Sturmian bounds for H₇⁶⁺ as a piece of the simple cubic lattice

Nuclei 1–7, each of charge 1, are fixed at (0,0,0), (0,0,1), (0,1,1), (1,0,1), (1,1,0), (1,1,1) and (1,1,2), in units of 0.8. An electron in ℝ³, at distances r₁, …, r₇ from them, has H = −½Δ − 1/r₁ − … − 1/r₇ in atomic units. We enclose its ground energy E.

Bounds are rounded outwards (lower ones down, upper ones up), and the ratios Mv/v up for E's lower bound and down for its upper one. Gaps and percentages of −E come from the printed bounds.

The point group Cs makes the sites within {3,4} equivalent. The table gives the distances Rᵢⱼ, the potential of the other charges Zⱼ, and ⟨H⟩ (rounded up) in each nucleus's own 1s orbital. Distances, overlaps and matrices are shown rounded, but used unrounded.
site | to 1 | to 2 | to 3 | to 4 | to 5 | to 6 | to 7 | Σ Zⱼ/Rᵢⱼ | 1s energy
1 | 0 | 0.8 | 1.13 | 1.13 | 1.13 | 1.39 | 1.96 | 5.13 | −4.45
2 | 0.8 | 0 | 0.8 | 0.8 | 1.39 | 1.13 | 1.39 | 6.08 | −4.80
3 | 1.13 | 0.8 | 0 | 1.13 | 1.13 | 0.8 | 1.13 | 6.04 | −4.84
5 | 1.13 | 1.39 | 1.13 | 1.13 | 0 | 0.8 | 1.6 | 5.25 | −4.53
6 | 1.39 | 1.13 | 0.8 | 0.8 | 0.8 | 0 | 0.8 | 6.61 | −4.98
7 | 1.96 | 1.39 | 1.13 | 1.13 | 1.6 | 0.8 | 0 | 4.87 | −4.32
Site 6 gives E ≤ −4.98, and merging all 7 units of charge gives E ≥ −24.5.

In the inner product of −½Δ + k²/2, k/rᵢ = Σₙ Pᵢₙ/n, where Pᵢₙ projects on the n² Sturmians of shell n about site i (hydrogen orbitals, all with exponent k). So H ≥ −k²/2 exactly when K = Σ ZᵢPᵢₙ/n is at most k (Birman–Schwinger). Past shell N, replacing 1/n by 1/(N+1) raises K and gives a lower bound on E, while replacing it by 0 gives an upper bound. As Σₙ Pᵢₙ = 1, either leaves a finite matrix.

For N = 1, K ≤ 3.5 + ½Σ ZᵢPᵢ₁, and that sum's nonzero eigenvalues are those of Mᵢⱼ = S(Rᵢⱼ)Zⱼ, with the overlap S(R) = (1+kR)e^(−kR). For a positive v, the top one lies between the least and greatest (Mv)ᵢ/vᵢ (Collatz–Wielandt). At k = 4.3, S(0.8) = 0.142, S(1.13) = 0.045, S(1.39) = 0.018, S(1.6) = 0.0081 and S(1.96) = 0.0021. Here are M, with its columns summed over equivalent sites, and a v:
M | 1 | 2 | 3,4 | 5 | 6 | 7 | v | Mv/v
1 | 1 | 0.142 | 0.090 | 0.045 | 0.018 | 0.002 | 1 | 1.549
2 | 0.142 | 1 | 0.285 | 0.018 | 0.045 | 0.018 | 2 | 1.420
3 | 0.045 | 0.142 | 1.045 | 0.045 | 0.142 | 0.045 | 2 | 1.398
5 | 0.045 | 0.018 | 0.090 | 1 | 0.142 | 0.008 | 1 | 1.555
6 | 0.018 | 0.045 | 0.285 | 0.142 | 1 | 0.142 | 2 | 1.482
7 | 0.002 | 0.018 | 0.090 | 0.008 | 0.142 | 1 | 1 | 1.512
So K ≤ 3.5 + 1.555/2 ≤ 4.3, and E ≥ −9.245.
For the upper bound, K ≥ Σ ZᵢPᵢ₁. At k = 2.5, S(0.8) = 0.406, S(1.13) = 0.226, S(1.39) = 0.140, S(1.6) = 0.092 and S(1.96) = 0.044. Here are M, with its columns summed over equivalent sites, and a v:
M | 1 | 2 | 3,4 | 5 | 6 | 7 | v | Mv/v
1 | 1 | 0.406 | 0.453 | 0.226 | 0.140 | 0.044 | 5 | 2.695
2 | 0.406 | 1 | 0.812 | 0.140 | 0.226 | 0.140 | 7 | 2.560
3 | 0.226 | 0.406 | 1.226 | 0.226 | 0.406 | 0.226 | 7 | 2.581
5 | 0.226 | 0.140 | 0.453 | 1 | 0.406 | 0.092 | 5 | 2.796
6 | 0.140 | 0.226 | 0.812 | 0.406 | 1 | 0.406 | 8 | 2.503
7 | 0.044 | 0.140 | 0.453 | 0.092 | 0.406 | 1 | 5 | 2.614
So K reaches 2.503 ≥ 2.5, and E ≤ −3.125.

More shells, with k tuned, give these bounds in interval arithmetic. Only functions invariant under Cs are needed, as the ground state is positive.
N | functions | tail 7/(N+1) | lower | upper | gap/(−E) | time
1 | 6 | 7/2 | −8.97 | −3.24 | 84% | 30 ms
2 | 25 | 7/3 | −7.10 | −5.39 | 25% | 20 ms
3 | 64 | 7/4 | −6.91 | −6.54 | 5.4% | 20 ms
4 | 130 | 7/5 | −6.879 | −6.804 | 1.1% | 30 ms
6 | 371 | 1 | −6.866 | −6.847 | 0.28% | 0.1 s
8 | 804 | 7/9 | −6.8619 | −6.8532 | 0.13% | 0.5 s
11 | 1936 | 7/12 | −6.8601 | −6.8562 | 0.057% | 3.9 s
From N = 6 to 11 the gap falls like N^−2.6. The upper bound passes site 6's −4.98 by N = 2. An uncertified Ritz calculation in 337 Gaussians gives −6.8585.

A cut only misprices the weight beyond it. Here, uncertified, are the N = 11 trial state's weights ⟨Pᵢₙ⟩ in percent, the Gaussians' ⟨1/rᵢ⟩ = −∂E/∂Zᵢ, and the same derivative of the N = 2 lower bound.
site | n=1 | 2 | 3 | 4 | 5 | n>5 | ⟨1/rᵢ⟩ | at N=2
1 | 10.3 | 31.7 | 38.7 | 15.1 | 2.3 | 1.9 | 1.03 | 1.17
2 | 25.0 | 43.7 | 25.7 | 3.9 | 0.7 | 1.0 | 1.34 | 1.48
3 | 27.2 | 46.6 | 23.4 | 1.4 | 0.7 | 0.7 | 1.39 | 1.50
5 | 12.8 | 36.2 | 38.3 | 10.4 | 1.0 | 1.3 | 1.10 | 1.21
6 | 36.1 | 44.5 | 16.4 | 1.7 | 0.6 | 0.7 | 1.53 | 1.66
7 | 8.1 | 28.6 | 40.4 | 18.6 | 2.7 | 1.6 | 0.977 | 1.12
So ⟨−½Δ⟩ ≈ −6.859 + 1.03 + 1.34 + 2×1.39 + 1.10 + 1.53 + 0.977 ≈ 1.9. Cutting only some sites from 8 shells to 2 drops the lower bound from −6.862 to −6.921 for {7} (0.86% of −E), −6.913 for {1} (0.74%), −6.895 for {5} (0.48%), −6.883 for {3,4} (0.31%), −6.879 for {2} (0.25%) and −6.872 for {6} (0.15%).

Taking one nucleus away, with the others fixed, releases its repulsion less the rise in E:
removed | N | new E | repulsion lost | net energy released
1 | 11 | [−5.9117, −5.9083] | [5.1336, 5.1337] | [4.1818, 4.1892]
2 | 9 | [−5.6642, −5.6582] | [6.0772, 6.0773] | [4.875, 4.886]
3 | 7 | [−5.605, −5.593] | [6.0355, 6.0356] | [4.768, 4.785]
5 | 12 | [−5.8426, −5.8397] | [5.2483, 5.2484] | [4.2279, 4.2348]
6 | 9 | [−5.5162, −5.5102] | [6.6055, 6.6056] | [5.255, 5.266]
7 | 12 | [−5.9547, −5.9520] | [4.8747, 4.8748] | [3.9666, 3.9733]
Losing nucleus 6 provably releases most among these.